Weighted clusters for the spin-1/2 Heisenberg model on the square-hexagon-dodecagon lattice with the short diagonals of its hexagons, J = (1, 1, 1, 1)

Spins 1/2 sit on the infinite square-hexagon-dodecagon lattice with the short diagonals of its hexagons. Its 2D cell has twelve sites (A1 to A12), and A12(0,1) is A12 shifted by (0,1) cells. Each cell's 30 bonds form four symmetry classes:
class 1, J₁ = 1: A1–A7, A2–A5, A3–A4, A6–A11, A8–A12, A9–A10 (making dimers)
class 2, J₂ = 1: A1–A12(0,1), A2–A6, A3–A9(1,0), A4–A10(1,0), A5–A11, A7–A8(0,1) (making dimers)
class 3, J₃ = 1: A1–A2, A3–A7, A4–A5, A6–A9, A8–A11, A10–A12 (making dimers)
class 4, J₄ = 1: A1–A3, A1–A5, A2–A4, A2–A7, A3–A5, A4–A7, A6–A8, A6–A10, A8–A10, A9–A11, A9–A12, A11–A12 (short diagonals, making triangles)
H = Σ J Sᵢ·Sⱼ counts each bond once, with ħ = 1. Bound the ground-state energy per site, e.

Bounds are rounded outwards (lower ones down, upper ones up), and a tiny safety margin can shift even round values. Unless stated otherwise, gaps and percentages come from the printed numbers.

Let c₁, c₂, c₃, c₄ be the means of ⟨S·S⟩ over each class. Then e = 0.5 c₁ + 0.5 c₂ + 0.5 c₃ + c₄. Adding angular momenta shows c₁ + c₂ + c₃ + 2c₄ ≥ −7/4 on a five-arm star (A1, A2, A3, A5, A7, A12(0,1)). Multiplying by 0.5 gives e ≥ −0.8750.

Any state bounds e from above. These repeat a unit along the given cell vectors, perhaps with commuting or disjoint gates on top, so that interval arithmetic can evaluate them on the infinite lattice.
optimized unit | repeated by | e ≤
24 unentangled spins | (1,0) (1,−2) | −0.3511
24 spins with 60 commuting gates exp(−iθSᶻSᶻ), one a bond, in local axes | (1,0) (1,−2) | −0.4866
one 12-site cluster | (1,0) (0,1) | −0.5181
one 12-site cluster joined by two 4-site gates | (1,0) (0,1) | −0.5452

For Anderson's cluster bound, spread one cell's total couplings, 6 for c₁, 6 for c₂, 6 for c₃ and 12 for c₄, over the matching terms in a cluster, to make an operator W. Averaged over its symmetry copies, ⟨W⟩ = 12e in the ground state, so e ≥ λ/12 for its lowest eigenvalue λ. The weights can be tuned, and other terms added with weights that cancel over equivalent places, since neither changes that average. These are six of 48 clusters tried with tuned weights, each the best trade-off of bound and simplicity in its size range, except IV, picked as a weaker contrast:
I, A1 with its five neighbours: A1, A7, A2, A3, A5, A12(0,1)
II, a square with four of its six neighbours: A1, A2, A4, A3, A5, A7, A9(1,0), A10(1,0)
III, A1 with its five neighbours and five further sites: A1, A7, A2, A3, A5, A4, A12(0,1), A8(0,1), A10(0,1), A11(0,1), A6
IV, a class-4 triangle with its six neighbours and three further sites: A1, A3, A5, A2, A4, A7, A11, A9(1,0), A12(0,1), A6, A8(0,1), A10(1,0)
V, A1 with its five neighbours and seven further sites: A1, A7, A2, A3, A5, A4, A12(0,1), A8(0,1), A10(0,1), A11(0,1), A9(0,1), A6, A9(1,0)
VI, a square with its eight neighbours and four further sites: A1, A7, A8(0,1), A12(0,1), A2, A3, A10(0,1), A11(0,1), A4, A5, A6(0,1), A9(0,1), A6, A5(0,1), A9(1,0), A4(−1,1)

The table has certified lower bounds on e, with the number of free weights in brackets. The gap is from a row's best bound to the best trial state's energy, relative to that energy's magnitude, 0.5452.
cluster | sites | bonds by class | equal weights | tuned weights | added pair terms | added four-site terms | gap | seconds
I | 6 | 2+1+2+4 | −0.8751 | −0.6445 (5) | −0.6445 (6) | −0.6445 (9) | 18% | <0.1
II | 8 | 4+2+3+6 | −0.7046 | −0.6279 (5) | −0.6254 (6) | −0.6175 (21) | 13% | 0.2
III | 11 | 4+3+5+8 | −0.6576 | −0.6068 (16) | −0.5994 (37) | not run | 9.9% | 0.5
IV | 12 | 6+6+3+6 | −0.7013 | −0.6093 (1) | none free | none free | 12% | 0.2
V | 13 | 5+4+5+10 | −0.6674 | −0.5972 (20) | −0.5940 (55) | not run | 9.0% | 5
VI | 16 | 6+6+6+12 | −0.6287 | −0.5931 (5) | −0.5926 (11) | not run | 8.7% | 16
On VI, tuned weights close 43% of the gap from −0.6287 and added pair terms 0.60%. The 11 sites of III beat the 12 of IV by 0.0099.

Number the sites of VI from 1 to 16. Each row's terms share its weight evenly.
for | terms | equal weight | mean in a ground state of that W | tuned weight
c₁ | 1–2, 3–4 | 2 | −0.257 | 4.1
c₁ | 5–10, 6–9, 7–12, 8–11 | 4 | −0.054 | 1.9
c₂ | 1–4, 2–3 | 2 | −0.416 | 4.2
c₂ | 5–13, 6–15, 7–16, 8–14 | 4 | −0.659 | 1.8
c₃ | 1–5, 2–6, 3–8, 4–7 | 4 | −0.103 | 5.9
c₃ | 9–10, 11–12 | 2 | −0.505 | 0.1
c₄ | 1–6, 2–5, 3–7, 4–8 | 4 | −0.103 | 6.1
c₄ | 1–10, 2–9, 3–11, 4–12 | 4 | −0.325 | 4.1
c₄ | 5–9, 6–10, 7–11, 8–12 | 4 | −0.054 | 1.8
Equal weights let c₄ be −0.325 on 1–10 but −0.054 on the equivalent 5–9. Tuning gives these two terms the weights 1.0 and 0.45, and both means become −0.186 in a mixture of the tuned W's lowest states. For total Sᶻ = 0, 1, 2, 3, 4, W's lowest levels are −7.1172, −7.0559, −6.9969, −6.5923, −6.0885, and no other sector goes below the least of them. With these rounded weights, interval Cholesky factorization proves W ≥ −7.1172, so e ≥ −0.5931.

That optimum still tells apart operators that the lattice makes equivalent. Added terms equalize the sets (a), (b) and (c) in turn, each the best of up to four tried, using three of the six further free weights.
set | added terms | mean just before its turn | weight
(a) | S·S on 1–8, 2–7, 3–5, 4–6 | 0.094 | −0.5
(a) | S·S on 9–13, 10–15, 11–16, 12–14 | 0.112 | 0.5
(b) | S·S on 1–3, 2–4 | 0.137 | −0.4
(b) | S·S on 9–15, 10–13, 11–14, 12–16 | 0.149 | 0.4
(c) | S·S on 1–11, 2–12, 3–10, 4–9 | −0.192 | −0.2
(c) | S·S on 5–15, 6–13, 7–14, 8–16 | −0.174 | 0.2
The nine earlier weights are now 3.8, 2.2, 3.9, 2.1, 5.9, 0.1, 5.9, 3.9, 2.2. With this rounding, W ≥ −7.1122, so e ≥ −0.5927, a gain of 0.0004. With unrounded weights, the three steps bring 35%, 37% and 28% of the gain. The table's −0.5926 comes from a separate certificate, with all eleven free weights tuned to seven decimals.

The best lower bound is the table's entry for VI with added pair terms, whose certificate isn't printed. So −0.5926 ≤ e ≤ −0.5452, which is 0.1941 to 0.2415 below the unentangled state's −0.3511. Diagonalizing 12 sites with periods (1,0) (0,1) gives an uncertified −0.5766.
uncertified mean | optimum of cluster VI | best trial state | difference × coefficient in e
c₁ | −0.2337 | −0.4518 | −0.1091
c₂ | −0.4358 | −0.3110 | 0.0624
c₃ | −0.1431 | 0.0166 | 0.0799
c₄ | −0.1862 | −0.1722 | 0.0140
The last column adds up to 0.0472, which differs from cluster VI's gap of 0.0474 owing to rounding.

Retuning cluster V, without added terms, at other values of J₂ gives these bounds, beside its uncertified means:
J₂ | e ≥ | c₁ | c₂ | c₃ | c₄
0.25 | −0.5043 | −0.25 | −0.07 | −0.24 | −0.25
0.5 | −0.5191 | −0.26 | −0.17 | −0.22 | −0.24
0.75 | −0.5492 | −0.25 | −0.31 | −0.18 | −0.22
1.25 | −0.6581 | −0.20 | −0.52 | −0.13 | −0.16
1.5 | −0.7269 | −0.18 | −0.57 | −0.11 | −0.15
2 | −0.8789 | −0.15 | −0.64 | −0.09 | −0.12
Used as a trial state at another J₂, the original ground state has energy e + (0.5 c₂)(J₂ − 1), which can't be below that row's bound. Since e ≤ −0.5452, J₂ = 2 gives c₂ ≥ (−0.8789 + 0.5452)/0.5 ≥ −0.668 and J₂ = 0.25 gives c₂ ≤ (−0.5043 + 0.5452)/(−0.375) ≤ −0.109.